Stability against breakup of α p̄ K⁻ K⁻

Four point charges move in continuous three-dimensional space, with H = Σ pᵢ²/2mᵢ + Σᵢ<ⱼ qᵢqⱼ/rᵢⱼ and ħ = 1. Particles 1 to 4 are α, p̄, K⁻, K⁻, with charges +2, −1, −1, −1 and masses 35.28, 8.88, 4.672, 4.672 in muon masses, so that energies are in muonic hartree. Only Coulomb forces act, and nothing decays. E is the bottom of the spectrum, at zero total momentum, with identical particles symmetric in space. Labels such as 12 name groups of particles. Is there a bound state, and by how much?

All bounds are rounded outwards (lower ones down, upper ones up), with T and the required −V rounded up. Percentages come from the printed numbers and, except the first trial function's, are rounded down.

By the HVZ theorem the continuum starts at the lowest breakup into two fragments. A trial energy proves binding only against lower bounds on those. A fragment with no attraction counts as 0, and a pair with attraction −g/r and ν = 1/mᵢ + 1/mⱼ has −g²/(2ν). Triples are bounded below by a verified local energy (Barta) or by their pairs. Upper bounds come from Gaussians or from their own breakups. Rounded outwards:
12 (α p̄): g = 2, ν = 1/35.28 + 1/8.88, energy [−14.1887, −14.1886]
13 (α K⁻), 14: g = 2, ν = 1/35.28 + 1/4.672, energy [−8.2514, −8.2513]
123 (α p̄ K⁻), 124: [−16.9540, −16.9143], at least 19% below its pair 12
134 (α K⁻ K⁻): [−11.9533, −11.9289], at least 44% below its pair 13

The breakups, up to symmetry, are:
fragments | their charges | energy
123 + 4 | 0, −1 | [−16.9540, −16.9143]
12 + 34 | +1, −2 | [−14.1887, −14.1886]
134 + 2 | 0, −1 | [−11.9533, −11.9289]
13 + 24 | +1, −2 | [−8.2514, −8.2513]
234 + 1 | −3, +2 | 0
The lowest is 123 + 4.

A first trial function is exp(−Σ aᵢⱼrᵢⱼ²), with a₁₂ = 56, a₁₃ = a₁₄ = 2.4 and the rest zero. Its kinetic energy is (3/2)Σaν ≈ (3/2)(56 × 0.1410 + 2 × 2.4 × 0.2424) ≈ 13.59. Each ⟨1/r⟩ is √(8/(πΩ)), where Ω is the pair's resistance in a network of conductances aᵢⱼ: Ω₁₂ = 0.01786, Ω₁₃ = Ω₁₄ = 0.4167, Ω₂₃ = Ω₂₄ = 0.4345, Ω₃₄ = 0.8333. The potential energy is −2 × 11.94 − 4 × 2.472 + 2 × 2.421 + 1.748 ≈ −27.18. The total, about −13.59, is 20% short of −16.9540.

Sums of such Gaussians, symmetrized and with every aᵢⱼ locally optimized as a random search adds terms, under a growing cap on their widths, give in ball arithmetic the upper bounds U. Margins are relative, and rounded down.
Gaussians | U | margin below −16.9540 | below −16.9143 (no proof) | seconds
1 | −14.05 | −17.2% | −17.0% | 0.07
3 | −16.31 | −3.80% | −3.58% | 0.2
8 | −16.88 | −0.437% | −0.203% | 0.6
20 | −17.0307 | 0.452% | 0.688% | 2.2
60 | −17.0680 | 0.672% | 0.908% | 5.6
200 | −17.0712 | 0.691% | 0.927% | 23

U first passes −16.9540 with 20 Gaussians. The system is bound, by at least 0.117. A separate splitting of H into triples gives E ≥ −17.514, so the binding energy is at most 0.600.

In the last trial state (⟨1/r⟩ is rounded so as to raise the energy, and ⟨r⟩ is uncertified):
pairs | qᵢqⱼ | ⟨1/r⟩ | ⟨r⟩ | ⟨r⟩ of the pair alone
12 | −2 | 13.449 | 0.114 | 0.106
13, 14 | −2 | 3.8444 | 0.520 | 0.182
23, 24 | +1 | 3.2159 | 0.540 | –
34 | +1 | 1.7034 | 0.838 | –
Its potential energy is thus V ≤ −34.140, and its kinetic energy is found to be T ≤ 108.72/m₁ + 91.027/m₂ + 8.7344/m₃ + 8.7344/m₄. For other masses the same state, best dilated, gives E ≤ −V²/(4T). That proves binding if it's below each breakup whose fragments don't have opposite charges, since a 1/r tail binds any that do. For a fragment of three or more, lighter particles keep the lower bound, and ones f times as heavy at worst multiply it by f. For example:
change | T | E ≤ | those breakups ≥ | verdict
m₁ × 0.97 | 17.167 | −16.973 | −16.954 (123 + 4) | bound
m₁ × 1.03 | 16.982 | −17.158 | −17.463 (123 + 4) | undecided
m₂ × 0.97 | 17.389 | −16.756 | −16.954 (123 + 4) | undecided
m₂ × 1.03 | 16.773 | −17.372 | −17.463 (123 + 4) | undecided
m₃ × 0.97 | 17.130 | −17.010 | −16.954 (123 + 4) | bound
m₃ × 1.03 | 17.018 | −17.122 | −17.463 (123 + 4) | undecided
m₃ and m₄ × 0.97 | 17.188 | −16.952 | −16.954 (123 + 4) | undecided
m₃ and m₄ × 1.03 | 16.963 | −17.177 | −17.463 (123 + 4) | undecided
At the original masses it's enough that −V ≥ 34.026 > √(4 × 17.072 × 16.9540). The repulsions add up to at most 8.136 and can only raise thresholds, so they could all be 1.4% stronger.

Suppose that only one level of the trial state's symmetry lay below ρ = −16.9540, which isn't proved. With the state's variance of 6.24 and ρ − U ≥ 0.117, Temple's inequality would give E ≥ −17.071231 − 6.24/0.117 ≥ −70.5, no better than −17.514. A further calculation, which weights the residual by the inverse kinetic energy (Lehmann and Goerisch), would give −17.0916. Without the hypothesis, this shows only that some level lies between that value and ρ.